The best order of 7 unequal ions on a ring

7 classical particles move on a circle of radius 1: 4 of kind A (charge q = 3), 2 of kind B (charge q = 4) and 1 of kind C (charge q = 6). A pair at chord distance r adds qq′/r. Find the order in the ground state, and enclose its energy E₀.

Bounds, including the cost of other orders, are rounded outwards (lower ones down, upper ones up), and the closest rival's energy down and its slack up. Percentages come from the printed bounds.

Clusters first. Each pair is best off diametrically opposite, which gives AA 6 × 4.5, AB 8 × 6, AC 4 × 9, BB 1 × 8, BC 2 × 12. So E₀ ≥ 143. The sum of a triple's three such pair energies has the minimum (certified as below) AAA 15.588 (×4), AAB 19.019 (×12), AAC 25.733 (×6), ABB 23.051 (×4), ABC 30.938 (×8), BBC 36.823 (×1). Each pair lies in 5 triples, and dividing the total by 5 gives E₀ ≥ 164.30. The 35 clusters of 4, divided by 10, give 181.07. The 21 clusters of 5, divided by 10, give 194.99.

In a fixed cyclic order a pair's angle θ stays between 0 and 2π, and with r = 2 sin(θ/2) its energy has a second derivative of at least (1/8)qq′. Under shifts δ with Σqδ = 0, the pairs' Taylor terms ½ × (1/8)qq′(δ − δ′)² add up to (13/8)Σqδ², as Σq = 26. So trial angles with net torques G (per radian) bound their whole order by E ≥ E_trial − Σ (2/13)G²/q. Take AABABAC at 0, 45.1, 94.5, 143.9, 193.5, 243.5, 301.9 degrees. For each later particle, a row gives the distance, the pair energy and the torque on that particle, each calculated from the angles.
A₁ | 0.767, 11.73435, 14.1297 | 1.469, 8.1708, 3.7765 | 1.902, 4.73292, 0.7712 | 1.986, 6.04188, −0.3576 | 1.701, 5.29192, −1.6374 | 0.971, 18.53482, −16.6845
A₂ | 0.836, 14.35863, 15.609 | 1.519, 5.92674, 2.5399 | 1.924, 6.23559, 0.8822 | 1.974, 4.55864, −0.3692 | 1.567, 11.48408, −4.5511
B₃ | 0.836, 14.35863, 15.609 | 1.521, 10.5207, 4.4928 | 1.927, 6.22645, 0.8634 | 1.943, 12.35141, −1.5055
A₄ | 0.839, 14.30438, 15.4788 | 1.528, 5.89163, 2.4894 | 1.963, 9.16845, 0.8911
B₅ | 0.845, 14.19721, 15.223 | 1.622, 14.79538, 5.3354
A₆ | 0.976, 18.44793, 16.5043
particle | G | slack
A₁ | 0.0021 | 2.3×10⁻⁷
A₂ | 0.0189 | 1.8×10⁻⁵
B₃ | −0.0742 | 0.00021
A₄ | 0.0608 | 0.00019
B₅ | −0.0622 | 0.00015
A₆ | 0.0649 | 0.00022
C₇ | −0.0103 | 2.7×10⁻⁶
The rows' pair energies sum to 54.50669 + 42.56368 + 43.45719 + 29.36446 + 28.99259 + 18.44793. The minimum for AABABAC is therefore in [217.33174, 217.33254].

trial for AABABAC | lower | upper | gap/E₀
equal spacing | 210.2 | 218.5 | 3.8%
equilibrium rounded to 5° | 216.61 | 217.45 | 0.39%
equilibrium rounded to 1° | 217.21 | 217.35 | 0.064%
equilibrium rounded to 0.1° | 217.33174 | 217.33254 | 0.00037%
Measured from the final upper bound, the cluster bounds leave 34%, 24%, 17% and 10%.

The closest rival, AABBAAC, taken at 0, 45.1, 94.7, 149.2, 198.7, 243.8, 301.9, has the torques −0.034, 0.068, −0.067, −0.024, 0.004, 0.047, 0.006, so it can't go below its energy less its slack, 217.3464 − 0.0007 = 217.3457. Certifying all 9 orders (up to rotation and reflection) at their equilibria, in interval arithmetic, took 0.02 s.
rank | order | spacings, each to the nearest degree | E, at least
1 | AABABAC | 45, 49, 49, 50, 50, 58, 58 | 217.33246
2 | AABBAAC | 45, 50, 55, 50, 45, 58, 58 | 217.3463
3 | AABACAB | 45, 49, 50, 58, 58, 50, 49 | 217.3493
4 | AAABBAC | 45, 44, 49, 55, 50, 58, 58 | 217.3697
5 | AABAABC | 45, 49, 49, 45, 50, 64, 58 | 217.4302
6 | AAABABC | 45, 44, 49, 50, 50, 64, 58 | 217.436
7 | AAABACB | 44, 44, 49, 50, 58, 64, 50 | 217.454
8 | AAAABBC | 45, 44, 44, 49, 55, 64, 58 | 217.493
9 | AAAABCB | 44, 44, 44, 50, 64, 64, 50 | 217.563
The first equilibrium's energy is at most 217.33247. So 217.33246 ≤ E₀ ≤ 217.33247, and the ground state is AABABAC. Any inequivalent order costs at least 0.013 more, about 0.0060% of E₀.